Weighted cluster bounds for the Kondo–Hubbard model on the zigzag ladder at n = 1

Spin-½ electrons move on an infinite one-dimensional lattice. Each site i also has a localized spin ½, labelled i′. The bonds are of two types:
  α (first neighbours): j–(j+1)
  β (second neighbours): j–(j+2)
Each site has four bonds.

  H = −Σ_bonds t T_ij + Σ_sites [U d_i + J_K S_i·S_i′],

with T_ij = Σ_σ (c†_iσ c_jσ + h.c.), n_i = n_i↑ + n_i↓, d_i = n_i↑ n_i↓ and S_i the spin at i. Here t = 1, U = 1 and J_K = 6. There is n = 1 electron per site, and e is the ground-state energy per site. How well do clusters of 2 to 5 sites, and stars, bound e from below?

Bounds are rounded outwards (lower ones down, upper ones up), and levels are rounded down unless marked “about”. Unless stated otherwise, gaps and percentages come from the printed numbers.

Single bonds. Sharing each site's terms equally among its bonds writes H as a sum of two-site operators h.
  α, 1 per cell: h = −T_12 + 1.5(S_1·S_1′ + S_2·S_2′) + 0.25(d_1 + d_2). With N = 0 to 4 electrons the lowest levels are 0, −0.375 − 0.25√37 ≥ −1.8957, −2.7239, −0.125 − 0.25√37 ≥ −1.6457 and 0.5.
  β, 1 per cell: the same h as α.
The minima add, so e ≥ −2.7239 − 2.7239 = −5.4478.

Stars. Give each site its own terms, with μ = 0.5, and half of each of its bonds. Its neighbours then enter through a single orbital 2, with hopping ½√(Σt²).
  Σt² = 4 × 1², so h = −T_12 + 6 S_1·S_1′ + d_1 − 0.5 n_1, with lowest levels 0, −2.5 − 0.5√29 ≥ −5.1926, −5.2115, −2.5 − 0.5√29 ≥ −5.1926 and 0 for N = 0 to 4.
So e ≥ −5.2115 + 0.5 = −4.7115.

Upper bounds come from trial states. Uncorrelated sites, filled at random so as to minimize just the on-site terms, have energy −4.5. A Fermi sea among frozen local spins (hardly any net spin) gives e ≤ −2.11467. Matrix-product states of bond dimension 16, 40 and 100 give e ≤ −4.69790, −4.70063 and −4.70068. A gap is the distance from a lower bound to −4.70068, relative to the energy −4.5 + 4.70068 = 0.20068 gained over the uncorrelated sites.

Anderson's clusters. Averaging a ground state over the lattice's symmetries keeps its energy and gives equivalent terms equal means. So if a cluster operator h has the same total coefficient, for each type of term, as one cell of H − μ Σ n_i, then e − μ = ⟨h⟩, which is at least the lowest level λ of h over all sectors of particle number and Sᶻ. Each bound has its own best μ, and a cluster's means refer to a mixture of the lowest states of h with the right density. The table gives the lower bound on e when each total is shared equally, and when the shares are optimized.
row | sites | shape | bonds | largest sector | equal weights | optimized | gap | seconds
(a) | 0 1 2 | triangle | 2α 1β | 56 | −4.98333 | −4.91563 | 107% | 0.1
(b) | 0 1 2 3 | two triangles | 3α 2β | 346 | −4.84195 | −4.81174 | 55% | 0.2
(c) | 0 1 2 3 4 | three triangles | 4α 3β | 2252 | −4.79595 | −4.70575 | 2.5% | 3

Number the sites as listed, from 1. Row (a) has bonds α 12 23, β 13. Its optimized weights, at μ = 0.16, round to
  h = −(T_12 + T_23)/2 − T_13 + 6(S_1·S_1′ + S_3·S_3′)/2 + 1.03(d_1 + d_3)/2 − 0.03 d_2 − 0.15(n_1 + n_3)/2 − 0.01 n_2.
With 0, 1, 2, … electrons the lowest levels are about 0.00, −3.15, −5.079, −5.076, −5.075, −2.70, 0.68. The proved minimum gives e ≥ −5.07867 + 0.16 = −4.91867. A separate certificate, not shown, has less rounded coefficients, and its own minimum over all particle numbers gives −4.91563.

Row (b) has bonds α 12 23 34, β 13 24. Its optimized weights, at μ = 0.47, round to
  h = −0.51(T_12 + T_34)/2 − 0.49 T_23 − (T_13 + T_24)/2 + 0.2(S_1·S_1′ + S_4·S_4′)/2 + 5.8(S_2·S_2′ + S_3·S_3′)/2 − 0.32(d_1 + d_4)/2 + 1.32(d_2 + d_3)/2 + 0.16(n_1 + n_4)/2 − 0.63(n_2 + n_3)/2.
The levels are about 0.00, −2.95, −5.267, −5.281, −5.282, −5.278, −5.256, −2.81, 0.06. The proved minimum gives e ≥ −5.28175 + 0.47 = −4.81175. A separate certificate with less rounded coefficients gives −4.81174.

Row (c) has bonds α 12 23 34 45, β 13 24 35. In its certificate, at μ = 0.39, h is the sum over rows of the coefficient times the average of the operators.
operators | equal share | mean at equal shares (uncertified) | optimized coefficient, rounded
T_ij on α bonds, total −1:
  T_12, T_45 | 1/2 | 0.25 | −0.01
  T_23, T_34 | 1/2 | 0.25 | −0.99
T_ij on β bonds, total −1:
  T_13, T_35 | 2/3 | 0.35 | −0.99
  T_24 | 1/3 | 0.35 | −0.01
S_i·S_i′, total 6:
  S_1·S_1′, S_5·S_5′ | 2/5 | −0.72 | 0.12
  S_2·S_2′, S_4·S_4′ | 2/5 | −0.70 | 0.12
  S_3·S_3′ | 1/5 | −0.68 | 5.76
d_i, total 1:
  d_1, d_5 | 2/5 | 0.02 | −0.16
  d_2, d_4 | 2/5 | 0.03 | −0.08
  d_3 | 1/5 | 0.04 | 1.24
n_i, total −0.39:
  n_1, n_5 | 2/5 | 1.00 | 0.08
  n_2, n_4 | 2/5 | 1.00 | 0.03
  n_3 | 1/5 | 1.00 | −0.5
The levels are about 0.00, −5.01, −5.059, −5.085, −5.091, −5.096, −5.090, −5.079, −5.054, −5.03, 0.22. The proved minimum gives e ≥ −5.09587 + 0.39 = −4.70587. A separate certificate with less rounded coefficients gives −4.70575. Equal weights let ⟨S_3·S_3′⟩ exceed ⟨S_1·S_1′⟩ by 0.04, and the optimum brings both to about −0.72.

Reweighting (c) gains 0.09020, or 95% of its gap at equal weights. By the unrounded bounds of separate runs, reweighting only S_i·S_i′ gives 28% of that gain, only d_i gives 5%, only T_ij gives under 1% and only n_i gives under 1%. Reweighting all but S_i·S_i′ gives 67%, all but d_i gives 95%, all but T_ij gives 28% and all but n_i gives 99%.

The gap 0.00507 of (c) splits among the terms of H by the difference of their uncertified means:
term | coefficient per site | mean in the bound | in the best trial state | part of the gap
T_ij on α bonds | −1 | 0.21063 | 0.20067 | 0.0100
T_ij on β bonds | −1 | 0.21374 | 0.20106 | 0.0127
S_i·S_i′ | 6 | −0.71696 | −0.71971 | −0.0165
d_i | 1 | 0.02038 | 0.01929 | −0.0011

Result: −4.70575 ≤ e ≤ −4.70068, a gap of 2.5%. The lower bound comes from the separate certificate for row (c).